Two atoms in a one-dimensional trap with a point barrier

Atoms A and B of masses 4 and 1 move on a continuous line, each in a harmonic trap with ħ = ω = 1, at whose centre sits a fixed point barrier C. Pairs repel by gδ(x − x′), with g(AB) = 5, g(AC) = 10 and g(BC) = 3. E is the third level of odd parity.

Bounds are rounded outwards (lower ones down, upper ones up). Gaps come from the printed numbers.

In mass-scaled coordinates this is a plane oscillator, where a pair of reduced mass μ makes a δ line of strength γ = g√μ: 5√(4/5) = 4.4721 for AB, 10√4 = 20.000 for AC and 3√1 = 3.0000 for BC. Each ordering fills a wedge of angle φ, with cos²φ = (4/5) × 4/4² = 1/5 (63.435°) for BAC, cos²φ = (4/5) × 1/1² = 4/5 (26.565°) for ABC and φ = 90° for ACB. Free levels are 2, 2, 4, 4, 4, 4, 6, 6, …, and hard cores on all three pairs give 3 + 180°/90.000° in ACB, so 4 ≤ E ≤ 5.

Weinstein weakens each line by letting it act on only n Hermite modes. With G their free resolvent, each negative eigenvalue of 1/γ + G(ε) is a level lifted above ε. One mode for each line lifts this level by less than 0.01.

Rayleigh–Ritz with polynomials in each wedge's polar coordinates gives upper bounds. Gaps are relative to the shift from 4, about 0.709.
n | trial functions | lower | upper | gap | time
1 | hard cores | 4.00 | 5.00 | 141% | 80 ms
2 | hard cores | 4.70 | 5.00 | 42% | 90 ms
4 | 60 | 4.70888 | 4.70961 | 0.10% | 0.12 s
8 | 126 | 4.709001 | 4.709028 | 0.0038% | 0.21 s
16 | 270 | 4.7090199 | 4.7090250 | 0.00072% | 0.45 s
32 | 432 | 4.7090237 | 4.7090249 | 0.00017% | 1.8 s
So 4.7090237 ≤ E ≤ 4.7090249. Eight modes give 4.559 without AB (whose trial ⟨V⟩ is 0.019), 4.080 without AC (whose trial ⟨V⟩ is 0.020) and 4.029 without BC (whose trial ⟨V⟩ is 0.235).

The same methods enclose the other low levels of this symmetry.
level | free | bounds (lower at n = 8) | all cores hard
lowest | 2 | [2.827530, 2.827564] | 1 + 180°/90.000° ≈ 3.000 in ACB
second | 2 | [3.607446, 3.607522] | 1 + 180°/63.435° ≈ 3.838 in BAC
fourth | 4 | [4.808104, 4.808193] | 1 + 360°/90.000° ≈ 5.000 in ACB
fifth | 4 | [5.55666, 5.55701] | 3 + 180°/63.435° ≈ 5.838 in BAC
sixth | 4 | [6.016987, 6.016992] | 1 + 360°/63.435° ≈ 6.675 in BAC

Scaling all couplings:
g(AB), g(AC), g(BC) | lower at n = 16 | upper
0.5, 1, 0.3 | 4.1022549 | 4.1022551
2.5, 5, 1.5 | 4.4785908 | 4.4785938
10, 20, 6 | 4.8512147 | 4.8512215
50, 100, 30 | 4.9694109 | 4.9694144